A two-dimensional donor with Rashba and Dresselhaus couplings, in a Zeeman field

In effective atomic units, H = ½p² + 1.25σ_xp_y − 0.75σ_yp_x − 0.25σ_z − 1/r, with Pauli matrices σ. The Rashba and Dresselhaus constants are 1 and 0.25, with x along [110]. Enclose E, the second level with J_z = L_z + σ_z/2 ≡ 1/2 mod 2, in the 2D continuum.

Bounds, including intermediate ones, are rounded outwards (lower ones down, upper ones up). Gaps and percentages come from the printed numbers.

Without the attraction, H₀ has the lowest band ½p² − √((1.25p_y)² + (0.75p_x)² + 0.25²). At its minimum the spin makes an angle with the field whose cosine is 0.16, and the energy is E₀ = −1.25²/2 − 0.25²/3.125 = −0.80125.

Giving 0.17p² to the attraction puts its second level in this sector, n = 3/2, at −(2/9)/0.34. Then the band of H₀ − 0.17p² starts at −1.25²/1.32 − 0.66·0.25²/3.125 ≥ −1.1970. Together, E ≥ −1.8506.

To prove E ≥ ε, show that H − ε has at most one negative eigenvalue. For a share t of the kinetic energy, write H − ε = [t(p² + λ²)/2 − 1/r] + W. The bracket is diagonal in the Sturmians, which are Coulomb functions with the common exponent λ and ⟨1/r⟩ = 1. Its entries are tλn − 1, with n = radial nodes + |m| + ½, so only the first few are negative. If W ≥ 0, then W ≥ WP(PWP)⁻¹PW for any projector P (Aronszajn), and with P on a few Sturmians that leaves a finite matrix.

Now P takes all Sturmians with n ≤ N. The upper bound is Rayleigh–Ritz's in the same shells, with its own λ, and both are checked in interval arithmetic.
N | functions | λ | t | lower | upper | gap/binding | seconds, given λ
3/2 | 4 | 1.7 | 0.29 | −1.54 | −0.47 | 3.0 | 0.01
5/2 | 9 | 1.5 | 0.25 | −1.34 | −1.00 | 0.94 | 0.01
9/2 | 25 | 1.5 | 0.19 | −1.195 | −1.138 | 0.16 | 0.01
13/2 | 49 | 1.5 | 0.177 | −1.1659 | −1.1584 | 0.021 | 0.02
19/2 | 100 | 1.5 | 0.175 | −1.16181 | −1.16149 | 8.9e-4 | 0.03
27/2 | 196 | 1.5 | 0.17 | −1.1616773 | −1.1616739 | 9.4e-6 | 0.04
39/2 | 400 | 1.5 | 0.17 | −1.1616758340 | −1.1616758314 | 7.2e-9 | 0.2
The binding energy obeys 0.3604258314 ≤ E₀ − E ≤ 0.3604258340, and relative gaps use its lower end. The earlier lower bound falls short of the best upper one by 191% (shared kinetic energy).

Keeping only the lowest angular momenta, at N = 19/2 and the same λ, with t searched afresh:
max abs(m) | its weight in ψ at N = 39/2 (uncertified) | lower | upper
0 | 0.0510 | −1.94 | −0.47
1 | 0.3366 | −1.50 | −0.94
2 | 0.4162 | −1.32 | −1.076
3 | 0.0934 | −1.228 | −1.107
4 | 0.0811 | −1.182 | −1.1520

The best Ritz function's moments (uncertified) are ⟨1/r⟩ ≈ 0.675, ⟨r⟩ ≈ 1.98, ⟨σ_xp_y⟩ ≈ −1.06, ⟨σ_yp_x⟩ ≈ 0.360 and ⟨σ_z⟩ ≈ 0.115.

Other levels, bounded the same way:
sector | level | lower | upper | level − E ≥ | ≤
J_z ≡ −1/2 mod 2 | 1 | −2.82773 | −2.82762 | −1.66606 | −1.66594
J_z ≡ 1/2 mod 2 | 1 | −3.11738 | −3.11731 | −1.95571 | −1.95563

Varying the Zeeman field:
Zeeman field | E₀ | binding at least | at most
0 | −0.78125 | 0.37420 | 0.37421
0.125 | −0.78625 | 0.36670 | 0.36671
0.25 | −0.80125 | 0.36042 | 0.36043
0.5 | −0.86125 | 0.35328 | 0.35329
1 | −1.10125 | 0.38497 | 0.38500
So the binding energy isn't monotonic in it.